Density-matrix conditions for a six-site cluster with eight bonds in the extended Hubbard model

The six sites have one orbital each, and the eight bonds are 1–2–3–4, 1–3, 1–4, 1–5, 1–6 and 2–4. The Hamiltonian is H = −t Σ hᵢⱼ + U Σ nᵢ↑nᵢ↓ + V Σ (nᵢ − 1)(nⱼ − 1), where hᵢⱼ = Σσ (c†ᵢσ cⱼσ + h.c.) hops along a bond. Here t = 1, U = 12 and V = 3 on the bonds, so energies are in units of t.

We bound E₀, the lowest energy of this finite lattice model with seven electrons and any spin, by minimizing ⟨H⟩ under conditions that every two-electron density matrix obeys. The dual solutions are verified in interval arithmetic.

Bounds are rounded outwards (lower ones down, upper ones up). Gaps, gains and their percentages come from the printed numbers.

The one-electron levels are −3.177, −0.678, 0, 1 (twice) and 1.856, so seven free electrons leave an open shell, with one in the two orbitals at 1. The best determinant found gives E₀ ≤ 8.439 and a Lanczos vector of spin 1/2 over 300 determinants gives E₀ ≤ 8.169, a correlation energy of 0.270.

Averaged over spin rotations and the 12 permutations of the sites that preserve H, the one- and two-electron density matrices have 81 distinct entries, which fix ⟨H⟩ and are tied by ⟨Σnᵢ⟩ = 7 and ⟨c†c(Σnᵢ − 7)⟩ = 0. Condition D asks for ⟨A†A⟩ ≥ 0 for every combination A of products cc, which gives blocks of 21 singlet and 15 triplet pairs. Alone, it lets all 21 electron pairs take the ground state of two electrons with the one-body terms divided by 6, after the products of charges are expanded. That energy is at least −2.4243 for a singlet and −2.4190 for a triplet, so E₀ ≥ 24 + 21×(−2.4243) = −26.9103. This puts 3.92 electrons in one orbital.

Q does the same for c†c†, and G for c†c less a constant, with 36 charge and 36 spin operators. T1 and T2 ask for ⟨A†A + AA†⟩ ≥ 0 with A made of ccc or of c†cc, in which three-electron terms cancel; T2 has 216 spin-½ and 90 spin-3/2 operators. Symmetry splits the blocks further.

conditions | largest block | seconds | E₀ ≥ | gap/correlation energy
DQ | 12 | 0.08 | 3.652 | 1673%
DG | 18 | 0.1 | 5.465 | 1001%
DQG | 18 | 0.1 | 7.816 | 131%
DQG + T1 | 28 | 0.2 | 8.090 | 29%
DQG + T2 terms within a bond | 31 | 0.2 | 7.849 | 119%
DQG + T2 terms on any two sites | 46 | 0.2 | 7.929 | 89%
DQG + T1 + T2 | 88 | 1.0 | 8.143 | 9.6%
DQG at Sᶻ = ½, without the spin average | 35 | 0.3 | 7.869 | 111%

The optima found violate the missing conditions by these lowest eigenvalues, for A with a unit vector of coefficients over distinct products of spin orbitals.

optimum | Q (singlet, triplet) | G (charge, spin) | T1 (spin ½, 3/2) | T2 (spin ½, 3/2)
D | −2.5, −2.5 | −8.7, −9.8 | −2.5, −2.5 | −9.8, −9.8
DQ | imposed | −1.2, −0.50 | −0.50, −0.32 | −1.2, −0.85
DG | −0.17, −0.016 | imposed | −0.097, −0.032 | −0.21, −0.11
DQG | imposed | imposed | −0.065, −0.039 | −0.089, −0.080
DQG + T1 | imposed | imposed | imposed | −0.014, −0.021

A most violated T2 operator at the DQG optimum has 0%, 70% and 30% of its weight on one, two and three sites. Of the 0.327 that T1 and T2 gain together, T1 alone brings 84% and T2 within bonds 10%. Taking one block out of DQG lowers its unrounded bound by 4.128 for G's charge block, 2.341 for Q's singlets, 0.204 for G's spin block, 0.114 for D's singlets and 0.036 for Q's triplets, and by under 0.001 for D's triplets. Some of the uncertified optimal moments compare with the symmetry-averaged trial state's as follows.

moment | DQ | DQG | all five | trial state
⟨n₁⟩ | 1.194 | 1.171 | 1.154 | 1.159
⟨n₂⟩ | 1.177 | 1.178 | 1.216 | 1.224
⟨n₅⟩ | 1.137 | 1.148 | 1.099 | 1.085
⟨n₁↑n₁↓⟩ | 0.200 | 0.218 | 0.224 | 0.227
⟨n₂↑n₂↓⟩ | 0.178 | 0.181 | 0.218 | 0.225
⟨n₅↑n₅↓⟩ | 0.137 | 0.151 | 0.104 | 0.090
⟨h₁₂⟩ | 0.378 | 0.435 | 0.549 | 0.553
⟨h₁₅⟩ | 0.409 | 0.825 | 0.725 | 0.698
⟨h₂₃⟩ | 0.355 | 0.504 | 0.444 | 0.447
⟨S₁·S₂⟩ | 0.164 | 0.010 | 0.033 | 0.045
⟨S₁·S₅⟩ | −0.045 | −0.302 | −0.277 | −0.271
⟨S₂·S₃⟩ | 0.011 | 0.021 | 0.115 | 0.137
natural occupation 3 | 1.038 | 1.207 | 1.036 | 1.000
natural occupation 4 | 1.000 | 0.926 | 0.994 | 1.000
natural occupation 5 | 1.000 | 0.926 | 0.994 | 1.000

As the electron number N varies, the first three rungs give these lower bounds. A dash marks a correlation energy that is too small to divide by.

N | best determinant | trial spin | E₀ ≤ | DQ | DG | DQG | last gap/correlation energy
3 | −2.887 | 1/2 | −3.833 | −4.356 | −4.136 | −3.951 | 12%
4 | −3.070 | 0 | −4.566 | −6.202 | −4.770 | −4.735 | 11%
5 | −2.934 | 1/2 | −3.656 | −8.481 | −4.639 | −4.597 | 130%
6 | −1.297 | 1 | −1.652 | −9.536 | −2.063 | −2.000 | 98%
7 | 8.439 | 1/2 | 8.169 | 3.652 | 5.465 | 7.816 | 131%
8 | 20.485 | 1 | 19.888 | 18.142 | 16.235 | 19.797 | 15%
9 | 33.353 | 3/2 | 33.353 | 33.351 | 30.061 | 33.352 | –